Bottom of the lowest band, from local energies, in a simple cubic lattice with space group Pm3̄

A particle in the infinite continuum has H = −∇² + V, where

V = 1.5 C₁ + 0.6 C₂
C₁ = cos x + cos y + cos z
C₂ = cos(2x + y) + cos(2x − y) + cyclic

Lengths are in units of a/2π and energies of (2πħ/a)²/2m, for a cube of side a. Reciprocal vectors G = (h, j, l) have integer entries, and |G|² = h² + j² + l². Bound the least energy E₀, which is measured from V's mean. “+ cyclic” adds the two images, under x → y → z → x, of all the terms before it in its sum.

Bounds are rounded outwards (lower ones down, upper ones up). Percentages come from the printed numbers.

Term by term, V ≥ v = −(1.5×3 + 0.6×6) = −8.1. To improve on E₀ ≥ −8.1, write H = (∇ + ∇S)†·(∇ + ∇S) + ε, with S real and periodic. Here ε = V + ∇²S − |∇S|² is the local energy of exp(−S). The first term is nonnegative and annihilates exp(−S), so min ε ≤ E₀ ≤ max ε (Barta).

Build S from C₁ and C₂. Each symmetrized wave C below has −∇²C = tC, so its coefficient in ∇Cᵢ·∇Cⱼ is that in CᵢCⱼ times (tᵢ + tⱼ − t)/2.

wave | t | size at most
C₁ | 1 | 3
C₂ | 5 | 6
C₃ = cos(x + y) + cos(x − y) + cyclic | 2 | 6
C₄ = cos 2x + cos 2y + cos 2z | 4 | 3
C₅ = cos 2x cos y cos z + cyclic | 6 | 3
C₆ = cos(2x + 2y) + cos(2x − 2y) + cyclic | 8 | 6
C₇ = cos(3x + y) + cos(3x − y) + cyclic | 10 | 6
C₈ = cos 3x cos y cos 2z + cyclic | 14 | 3
C₉ = cos 4x + cos 4y + cos 4z | 16 | 3
C₁₀ = cos(4x + 2y) + cos(4x − 2y) + cyclic | 20 | 6

C₁² = 3/2 + C₃ + (1/2) C₄, so |∇C₁|² = 3/2 − (1/2) C₄
C₁C₂ = (1/2) C₃ + C₄ + 2 C₅ + (1/2) C₆ + (1/2) C₇, so ∇C₁·∇C₂ = C₃ + C₄ − (1/2) C₆ − C₇
C₂² = 3 + C₄ + 4 C₅ + 4 C₈ + C₉ + (1/2) C₁₀, so |∇C₂|² = 15 + 3 C₄ + 8 C₅ − 8 C₈ − 3 C₉ − (5/2) C₁₀

For S = s₁C₁ + s₂C₂, ε has mean −1.5 s₁² − 15 s₂², and its terms include C₁ times 1.5 − s₁ and C₂ times 0.6 − 5 s₂.

The coefficients 1.5 and 0.12 would make ∇²S cancel V. Tuned for a term-by-term estimate, S = 0.12 C₂ gives
ε = −0.216 + 1.5 C₁ − 0.0432 C₄ − 0.1152 C₅ + 0.1152 C₈ + 0.0432 C₉ + 0.036 C₁₀.
The waves add up to at most 5.667 in size, so E₀ ≥ −5.89.

Tuned for the true minimum, S = 1.1 C₁ + 0.05 C₂ gives
ε = −1.8525 + 0.4 C₁ + 0.35 C₂ − 0.11 C₃ + 0.4875 C₄ − 0.02 C₅ + 0.055 C₆ + 0.11 C₇ + 0.02 C₈ + 0.0075 C₉ + 0.00625 C₁₀.
Subdivision proves −3.53 ≤ ε ≤ 3.4 everywhere.

Since min ε is concave in S, it can be maximized numerically, and then proved by subdivision. The listed waves join S in order of their terms' sizes in the last ε above. The shortfall is measured from the upper end of −3.1817 ≤ E₀ ≤ −3.1816, which Ritz's method and a Schur complement give in 693 fully symmetric functions (the ground state is positive, so it has that symmetry).

waves in S | rounded coefficients of C₁, C₂ | E₀ ≥ | relative shortfall | time
C₁ and C₂ | 1.1, 0.04 | −3.50 | 10% | 0.2 s
+ C₃, C₄ | 1.0, 0.04 | −3.35 | 5.3% | 1.1 s
+ C₅, C₆, C₇ | 1.1, 0.05 | −3.230 | 1.5% | 0.6 s
+ C₈, C₉, C₁₀ | 1.1, 0.06 | −3.204 | 0.70% | 0.8 s

Second-order perturbation theory gives −1.5²×(3/2)/1 − 0.6²×3/5 ≈ −3.591, which is provably too low, by about 13% of |E₀|.

Scale V by λ, and compare the first row's bound and relative shortfall with those of the Schur complement on the 7 functions of least t, which lowers λV among the rest to a floor proved afresh for each λ. Barta's bounds use the unrounded coefficients.

λ | E₀ at most | floor of λV | rounded coefficients in S | Barta | Schur
0.25 | −0.2303 | −2.025 | 0.36, 0.024 | −0.349 (52%) | −0.2314 (0.48%)
1 | −3.1816 | −8.1 | 1.1, 0.04 | −3.50 (10%) | −4.26 (34%)
4 | −21.61 | −32.4 | 2.8, 0.07 | −21.93 (1.5%) | −32.4 (50%)
16 | −107.16 | −129.6 | 6.2, 0.12 | −107.48 (0.30%) | −148 (38%)

Barta's bound is the higher only at λ = 1, 4 and 16.